Delsarte–Yudin and Cohn–Woo three-point bounds for 16 axes on ℝP² with the Riesz repulsion 1/r^(3/2)

N = 16 undirected axes in ℝ³ act as classical particles. Two at an angle θ have the distance r = sin θ. The energy E sums 1/r^(3/2) over all 120 pairs, and E₀ is its minimum.

Bounds are rounded outwards (lower ones down, upper ones up). The percentages that pairs and triples leave or close come from the printed bounds.

With t = cos²θ, a pair has f(t) = 1/(1 − t)^(3/4). The zonal polynomials of ℝP² are P₁ = (3t − 1)/2, P₂ = (35t² − 30t + 3)/8, P₃ = (231t³ − 315t² + 105t − 5)/16, P₄ = (6435t⁴ − 12012t³ + 6930t² − 1260t + 35)/128, P₅ = (46189t⁵ − 109395t⁴ + 90090t³ − 30030t² + 3465t − 63)/256, … By the addition theorem, each structure factor S_k = 1 + (1/8) Σ_pairs P_k(t) is a sum of squares. For h = Σ c_k P_k,
E = 128 c₀ − 8 h(1) + Σ_pairs (f − h) + 8 Σ_(k≥1) c_k S_k,
so E₀ ≥ 128 c₀ − 8 h(1) if h ≤ f and c₁, c₂, … ≥ 0.

Where should h touch f? The uniform moments are ⟨t^j⟩ = 1/3, 1/5, 1/7, 1/9, 1/11, … If S₁ to S_m vanished, a particle's 15 partners would have Σ t^j = 16⟨t^j⟩ − 1 = 13/3, 11/5, 9/7, 7/9, 5/11, … up to j = m. Rule m, the Gauss or Radau quadrature for these sums, puts w partners at each root t of a polynomial. As f's derivatives are nonnegative, its Hermite interpolant there is an h ≤ f. Each has c_k ≥ 0, and proves E₀ ≥ 8 Σ w f. The last column is the rule's own 1 + Σ w P_(m+1)(t), which no real configuration can make negative. All entries are calculated from the unrounded t and w.
m | polynomial | t (w) | f(t) | lower bound | S_(m+1)
1 | 45t − 13 | 0.289 (15) | 1.291 | 154.9 | −4.1
2 | t(65t − 33) | 0 (6.46), 0.508 (8.54) | 1.000, 1.701 | 167.89 | −2.4
3 | 175t² − 120t + 9 | 3/35 (9.07), 3/5 (5.93) | 1.070, 1.988 | 171.893 | −0.47
4 | t(189t² − 140t + 15) | 0 (2.28), 0.130 (7.15), 0.611 (5.57) | 1.000, 1.110, 2.029 | 172.192 | 3.5
At m = 5, 231t³ + 315t² − 315t + 25 has a root outside (0, 1). Rule 4 has S₆ = 1.7, S₇ = −1.7, S₈ = 2.0, S₉ = 0.22, S₁₀ = 2.9. Imposing S_k ≥ 0 up to k = 18 gives 172.2363.

For an explicit h of degree 4, round the nodes to 0, 0.1, 0.1, 0.6, 0.6 (doubled where h is tangent). Calculated unrounded and shown to 5 decimals, f's divided differences are
order 0: 1, 1.08223, 1.08223, 1.98818, 1.98818
order 1: 0.82226, 0.90186, 1.8119, 3.72783
order 2: 0.79591, 1.82009, 3.83186
order 3: 1.70696, 4.02354
order 4: 3.86097
h = 1 + 0.82226t + 0.79591t(t − 0.1) + 1.70696t(t − 0.1)² + 3.86097t(t − 0.1)²(t − 0.6)
= 1 + 0.73658t + 0.95645t² − 1.38181t³ + 3.86097t⁴
= 1.66841 + 1.93957 P₁ + 1.08391 P₂ + 0.40349 P₃ + 0.0768 P₄.
Here f − h = t(t − 0.1)²(t − 0.6)² f⁽⁵⁾(ξ)/120 ≥ 0, h(1) = 5.17218 and E₀ ≥ 172.17.

Could real particles follow rule 4? Call its shells A, B, C. The polynomials ℓ_a = Σ ℓ_ak P_k that are 1 on shell a and 0 on the others are 0.4089 + 0.9778 P₁ + 2.88 P₂, 0.0576 − 2.6284 P₁ − 3.6582 P₂, 0.5335 + 1.6506 P₁ + 0.7782 P₂. Sums of their products would be uniform averages, so a pair in shell c, at t, would carry 16 Σ ℓ_ak ℓ_bk P_k(t)/n_k − ℓ_a(1)δ_bc − ℓ_b(1)δ_ac triangles with the other sides a and b, where n_k = 1, 5, 9 counts harmonics. The table uses the unrounded t and ℓ, and takes each triangle on one of its sides.
ab on c | Gram determinant (best signs) | count
AA on A | 1 | −1.858
AB on A | 0.87 | 3.694
AC on A | 0.389 | −0.56
BB on A | 0.74 | −2.078
BC on A | 0.259 | 5.535
CC on A | −0.222 | 0.598
BB on B | 0.704 | 4.853
BC on B | 0.332 | 1.96
CC on B | 0.089 | 1.852
CC on C | 0.122 | 1.952
The count is negative for AA on A, AC on A and BB on A. The count is positive, although a negative determinant forbids the triangle, for CC on A.

For three distinct particles x, y, z let u = x·y, v = x·z, p = y·z − uv and q = (1 − u²)(1 − v²). The zonal polynomials of the azimuths about x become Q₀ = 1, Q₁ = p, Q₂ = 2p² − q, Q₃ = 4p³ − 3pq, Q₄ = 8p⁴ − 8p²q + q², Q₅ = 16p⁵ − 20p³q + 5pq², … Averaged over triples, for i, j of the parity of k, M_k[i, j] = 14⟨u^i v^j Q_k⟩ + ⟨u^(i+j) (1 − u²)^k⟩ is positive semidefinite, by the same addition theorem, and the Gram determinant requires q ≥ p². A semidefinite program adds this up to total degree D, and interval arithmetic verifies its bound.
D | moments | nearest shells t (w) with w > 0.06, uncertified | lower bound | seconds
16 | 63 | …, 0.04 (2.6), 0.09 (3.9), 0.21 (2.5), 0.6 (3), 0.63 (2.5) | 172.2547 | 1.0
20 | 107 | …, 0.05 (4.9), 0.16 (4.1), 0.39 (0.2), 0.57 (2.1), 0.63 (3.4) | 172.29524 | 4.5
24 | 168 | 0.04 (3.8), 0.11 (3.7), 0.2 (1.9), 0.56 (1.9), 0.63 (3.7) | 172.30131 | 150

The best of 1000 numerical descents has, numerically, the point group Ih, 2 kinds of site (10 + 6) and the Delaunay coordinations 5 (×6), 6 (×10). Its pairs lie at t = 0.035 (×30), 1/9 (×30), 1/5 (×15), 5/9 (×15), 0.631 (×30), where f = 1.027, 1.092, 1.182, 1.837, 2.114 (at the unrounded t). Its verified energy gives 172.30131 ≤ E₀ ≤ 172.30374. Random positions average 314.6, so the correlation energy (the amount that the upper bound saves) is 142.3. Pairs alone leave 0.047% of the correlation energy. Triples close 27.3% of that at D = 16, 87.4% at D = 20 and 96.4% at D = 24, leaving 0.0017%. About 100% of that remainder is lost in verifying the solver's answer.

At D = 20 the gain over pairs (uncertified) falls to 26% without M₁, 46% without M₂, 36% without M₃, 90% without M₄ and 83% without M₅. It stays above 95% without any one of q ≥ p² and M₀. These tests don't cover the other constraints. At D = 24, no pair's slack can exceed the gap, so interval bounds on it show that a ground state has every r ≥ 0.52.